How densely can bosons fill a Landau level with some angular momenta forbidden?

Bosons with two flavours occupy one Landau level of the infinite plane, with magnetic length 1, and m is a pair's relative angular momentum. We bound the greatest filling ν, in particles per flux quantum, at which (a) no pair has m = 0 or 5; (b) no pair has m = 0, 1, 2 or 3; (c) no pair has m = 0, 1, 2, 3 or 5.

Ceilings on ν are rounded up, and ratios come from the printed numbers.

The guiding centres Rⱼ have a structure factor s = ⟨|Σⱼ exp(ik·Rⱼ)|²⟩/N ≥ 0, averaged over angles and without the mean density's peak. Write x = k² and [f] = ∫s f exp(−x/2) dx. A particle has on average aₘ = 2ν − 2(−1)ᵐ + [Lₘ] ≥ 0 partners of relative angular momentum m, with Laguerre's Lₘ(x). Swapping a pair's flavours gives (−1)ᵐ, so the SU(2) generators' structure factor, also nonnegative, has moments [Lₘ]′ = 3 + (1/2)aₘ for even m and −3 − (3/2)aₘ for odd m. A nonnegative function has a nonnegative moment, and adding amplitudes until only ν is left caps ν. Interval arithmetic proves each inequality for all x ≥ 0.

(a) a₀ = a₅ = 0. Laughlin's Π(zᵢ − zⱼ)², in one flavour, reaches ν = 1/2.
W = 0.9345L₀ + 0.108L₁ − 0.02L₂ − 0.017L₃ − 0.004L₄ − 0.0015L₅ = 1 + 0.0065x − 0.11x²/2 + 0.048x³/6 − 0.0115x⁴/24 + 0.0015x⁵/120 ≥ 0
Y = 0.141L₀ + 0.072L₁ + 0.04L₂ + 0.016L₃ + 0.008L₄ − 0.001L₅ = 0.276 − 0.227x + 0.126x²/2 − 0.038x³/6 + 0.003x⁴/24 + 0.001x⁵/120 ≥ 0

x | 0.5 | 1 | 2 | 3.2 | 7 | 9.4 | 9.8 | 15
W | 0.990 | 0.959 | 0.850 | 0.674 | 0.154 | 0.022 | 0.021 | 0.957
Y | 0.177 | 0.106 | 0.026 | 0.003 | 0.042 | 0.036 | 0.047 | 2.327

So 0 ≤ [W] + [Y]′ + 0.041a₃ = 1.948 − 2ν, and ν ≤ 0.9740.

(b) a₀ = a₁ = a₂ = a₃ = 0. Laughlin's Π(zᵢ − zⱼ)⁴, in one flavour, reaches ν = 1/4.
W = 0.554L₀ + 0.256L₁ + 0.152L₂ + 0.043L₃ − 0.006L₅ = 0.999 − 0.659x + 0.221x²/2 + 0.017x³/6 − 0.03x⁴/24 + 0.006x⁵/120 ≥ 0

x | 0.5 | 1 | 2 | 2.8 | 3.2 | 7 | 10 | 14.2
W | 0.697 | 0.452 | 0.127 | 0.014 | 0.0003 | 0.611 | 0.792 | 0.079

So 0 ≤ [W] + 0.006a₅ = 0.826 − 1.998ν, and ν ≤ 0.4135.

(c) a₀ = a₁ = a₂ = a₃ = a₅ = 0. Laughlin's Π(zᵢ − zⱼ)⁴, in one flavour, reaches ν = 1/4.
W = 0.554L₀ + 0.256L₁ + 0.152L₂ + 0.043L₃ − 0.006L₅ = 0.999 − 0.659x + 0.221x²/2 + 0.017x³/6 − 0.03x⁴/24 + 0.006x⁵/120 ≥ 0

x | 0.5 | 1 | 2 | 2.8 | 3.2 | 7 | 10.8 | 14.2
W | 0.697 | 0.452 | 0.127 | 0.014 | 0.0003 | 0.611 | 0.680 | 0.079

So 0 ≤ [W] = 0.826 − 1.998ν, and ν ≤ 0.4135.

Optimized ceilings on ν follow, first from the pair constraints up to a given m, and last with one group of them left out.

Constraints | (a) | (b) | (c) | Time
m ≤ 3 | – | 0.5001 | – | 0.03 s
m ≤ 5 | 0.9565 | 0.4125 | 0.4125 | 0.04 s
m ≤ 7 | 0.9397 | 0.4016 | 0.4016 | 0.05 s
m ≤ 11 | 0.9341 | 0.3986 | 0.3986 | 0.1 s
m ≤ 15 | 0.9340 | 0.3986 | 0.3986 | 0.1 s
m ≤ 19 | 0.9334 | 0.3985 | 0.3985 | 0.1 s
m ≤ 19 without aₘ ≥ 0 | 0.9845 | 0.4213 | 0.4125 | –
m ≤ 19 without the flavour channel | 0.9998 | 0.3985 | 0.3985 | –

So the greatest filling lies (a) between 1/2 and 0.9334, a ratio of 1.87; (b) between 1/4 and 0.3985, a ratio of 1.59; (c) between 1/4 and 0.3985, a ratio of 1.59. With pair constraints alone, the relaxations' optima begin with these uncertified amplitudes, where 0 means under 0.0005:

m | 0 | 1 | 2 | 3 | 4 | 5 | 6 | 7 | 8 | 9
(a) aₘ | 0 | 2.84 | 2.86 | 0 | 2.39 | 0 | 7.14 | 0 | 0 | 0.73
(b) aₘ | 0 | 0 | 0 | 0 | 5.89 | 0 | 0 | 0 | 0 | 0
(c) aₘ | 0 | 0 | 0 | 0 | 5.89 | 0 | 0 | 0 | 0 | 0